Order of two Bloch levels at X in a tetragonal lattice with space group P4₂cm

A particle in the infinite continuum has H = −∇² + V, with

V = 0.3 C₁ − 0.6 C₂ − 0.4 C₃
C₁ = cos x + cos y
C₂ = sin x sin y cos z
C₃ = sin 2z

The coordinates are the phases bᵢ·r of the cell's reciprocal basis, so ∇² = ∂x² + ∂y² + 0.75∂z², with energies in units of ħ²b₁²/2m. Reciprocal vectors G = (h, j, l) have integer entries, and |G|² = h² + j² + 0.75l².

At Bloch vector k = (1/2, 0, 0), sector A is odd under (x, y, z) → (−x, y, z + π) and (−x, −y, z). Sector B is even under (−x, y, z + π) and (x, −y, z + π). Bound their lowest levels, E_A and E_B, and Δ = E_B − E_A.

Bounds are rounded outwards (lower ones down, upper ones up). Percentages, and bounds on Δ for this V, come from the printed numbers.

Term by term V ≥ −(0.3×2 + 0.6×1 + 0.4×1) = −1.6, and subdividing the cell proves V ≥ v = −1.06.

Sector A has symmetrized waves of kinetic energy 0.25, 1.25, 2, …, of which eleven are needed.

function | kinetic energy t | mean square
f₁ = sin(x/2) | 0.25 | 1/2
f₂ = sin(x/2) cos y | 1.25 | 1/4
f₃ = cos(x/2) sin y cos z | 2 | 1/8
f₄ = sin(3x/2) | 2.25 | 1/2
f₅ = sin(3x/2) cos y | 3.25 | 1/4
f₆ = sin(x/2) sin 2z | 3.25 | 1/4
f₇ = cos(3x/2) sin y cos z | 4 | 1/8
f₈ = sin(x/2) cos 2y | 4.25 | 1/4
f₉ = sin(x/2) cos y sin 2z | 4.25 | 1/8
f₁₀ = cos(x/2) sin 2y cos z | 5 | 1/8
f₁₁ = cos(3x/2) sin 2y cos z | 7 | 1/8

C₁f₁ = −(1/2) f₁ + f₂ + (1/2) f₄
C₂f₁ = (1/2) f₃ − (1/2) f₇
C₃f₁ = f₆
Vf₁ = −0.15 f₁ + 0.3 f₂ − 0.3 f₃ + 0.15 f₄ − 0.4 f₆ + 0.3 f₇
C₁f₂ = (1/2) f₁ − (1/2) f₂ + (1/2) f₅ + (1/2) f₈
C₂f₂ = (1/4) f₁₀ − (1/4) f₁₁
C₃f₂ = f₉
Vf₂ = 0.15 f₁ − 0.15 f₂ + 0.15 f₅ + 0.15 f₈ − 0.4 f₉ − 0.15 f₁₀ + 0.15 f₁₁

So f₁ has energy θ = 0.25 − 0.15 = 0.1, and squared couplings (after normalization) w₂ = 0.3²/2 = 0.045, w₃ = 0.3²/4 = 0.0225, w₄ = 0.15² = 0.0225, w₆ = 0.4²/2 = 0.08 and w₇ = 0.3²/4 = 0.0225. Orthogonal to f₁ and f₂, H ≥ t + v ≥ 2 − 1.06 = 0.94. So E = −0.028 is a lower bound if the Schur complement of H − E on f₁ and f₂ is nonnegative. Each other function lowers that by at most the product of its couplings over t + v − E, which leaves 1/2 × [[a, b], [b, c]], with
a = 0.128 − 0.0225/0.968 − 0.0225/1.218 − 0.08/2.218 − 0.0225/2.968 ≥ 0.0426
c = 0.564 − 0.01125/2.218 − 0.05125/3.218 − 0.005625/3.968 − 0.005625/5.968 ≥ 0.5406
b = 0.15
As a > 0 and ac ≥ b², E_A ≥ −0.028. From above, f₁ + u f₂ has energy (0.1 + 0.3 u + 0.55 u²)/(1 + 0.5 u²), and u = −0.29 gives E_A ≤ 0.057.

Sector B starts at t = 0.25, 1.25, 2, …, of which eleven are needed.

function | t | mean square
g₁ = cos(x/2) | 0.25 | 1/2
g₂ = cos(x/2) cos y | 1.25 | 1/4
g₃ = sin(x/2) sin y cos z | 2 | 1/8
g₄ = cos(3x/2) | 2.25 | 1/2
g₅ = cos(3x/2) cos y | 3.25 | 1/4
g₆ = cos(x/2) sin 2z | 3.25 | 1/4
g₇ = sin(3x/2) sin y cos z | 4 | 1/8
g₈ = cos(x/2) cos 2y | 4.25 | 1/4
g₉ = cos(x/2) cos y sin 2z | 4.25 | 1/8
g₁₀ = sin(x/2) sin 2y cos z | 5 | 1/8
g₁₁ = sin(3x/2) sin 2y cos z | 7 | 1/8

C₁g₁ = (1/2) g₁ + g₂ + (1/2) g₄
C₂g₁ = (1/2) g₃ + (1/2) g₇
C₃g₁ = g₆
Vg₁ = 0.15 g₁ + 0.3 g₂ − 0.3 g₃ + 0.15 g₄ − 0.4 g₆ − 0.3 g₇
C₁g₂ = (1/2) g₁ + (1/2) g₂ + (1/2) g₅ + (1/2) g₈
C₂g₂ = (1/4) g₁₀ + (1/4) g₁₁
C₃g₂ = g₉
Vg₂ = 0.15 g₁ + 0.15 g₂ + 0.15 g₅ + 0.15 g₈ − 0.4 g₉ − 0.15 g₁₀ − 0.15 g₁₁

Here θ = 0.25 + 0.15 = 0.4, and w₂ = 0.3²/2 = 0.045, w₃ = 0.3²/4 = 0.0225, w₄ = 0.15² = 0.0225, w₆ = 0.4²/2 = 0.08 and w₇ = 0.3²/4 = 0.0225. Keeping g₁ and g₂, with E = 0.252 below 2 − 1.06:
a = 0.148 − 0.0225/0.688 − 0.0225/0.938 − 0.08/1.938 − 0.0225/2.688 ≥ 0.0416
c = 0.574 − 0.01125/1.938 − 0.05125/2.938 − 0.005625/3.688 − 0.005625/5.688 ≥ 0.5482
b = 0.15
As a > 0 and ac ≥ b², E_B ≥ 0.252. From above, g₁ + u g₂ has energy (0.4 + 0.3 u + 0.7 u²)/(1 + 0.5 u²), and u = −0.29 gives E_B ≤ 0.357.

So far 0.195 ≤ Δ ≤ 0.385, which already puts A lower. Now let P project on a sector's n functions of least kinetic energy, listed above or not. Ritz's upper bound ignores the rest. Schur's lower bound keeps the couplings to them, but lowers V to −1.06 among them. Aronszajn's lowers W = V + 1.06 ≥ 0 to WP(PWP)⁻¹PW, and also bounds the second level, which Temple's inequality needs.

sector | n | Ritz (upper) | Schur | Aronszajn | Temple | (upper − best lower)/splitting | time
A | 1 | 0.10 | −0.13 | −0.10 | −0.71 | 69% | 4 ms
A | 4 | 0.047 | −0.015 | −0.010 | −0.078 | 20% | 4 ms
A | 10 | 0.0065 | 0.0038 | 0.0039 | −0.0026 | 0.89% | 5 ms
A | 23 | 0.00453 | 0.00432 | 0.00433 | 0.00309 | 0.069% | 6 ms
A | 54 | 0.0043523 | 0.0043491 | 0.0043492 | 0.0043175 | 0.0011% | 11 ms
B | 1 | 0.40 | 0.02 | 0.06 | −3.75 | 117% | 4 ms
B | 4 | 0.343 | 0.265 | 0.271 | 0.197 | 25% | 4 ms
B | 10 | 0.2986 | 0.2953 | 0.2955 | 0.2880 | 1.1% | 4 ms
B | 23 | 0.29639 | 0.29609 | 0.29610 | 0.29441 | 0.099% | 5 ms
B | 54 | 0.2961332 | 0.2961300 | 0.2961301 | 0.2960979 | 0.0011% | 10 ms

Hence 0.2917778 ≤ Δ ≤ 0.2917840, and A is lower. Among all the levels at this k (uncertified), E_A is band 1 and E_B is band 2.

First-order perturbation theory gives Δ = 0.3. Second order gives 0.1 − 0.045/1 − 0.0225/1.75 − 0.0225/2 − 0.08/3 − 0.0225/3.75 ≈ −0.00177 for A, which is provably too low, by about 2.1% of |Δ|. For B it gives 0.4 − 0.045/1 − 0.0225/1.75 − 0.0225/2 − 0.08/3 − 0.0225/3.75 ≈ 0.29823, which is provably too high, by about 0.72% of |Δ|.

By Hellmann–Feynman, ⟨C⟩ is a level's slope in that term's amplitude. The means in the converged states are uncertified, and the last column is proved.

term | mean in f₁ | in state A | in g₁ | in state B | Δ without the term
C₁ | −1/2 | −0.83 | 1/2 | 0.13 | [−0.000001, 0.000001]
C₂ | 0 | 0.05 | 0 | 0.07 | [0.298, 0.299]
C₃ | 0 | 0.13 | 0 | 0.13 | [0.291, 0.292]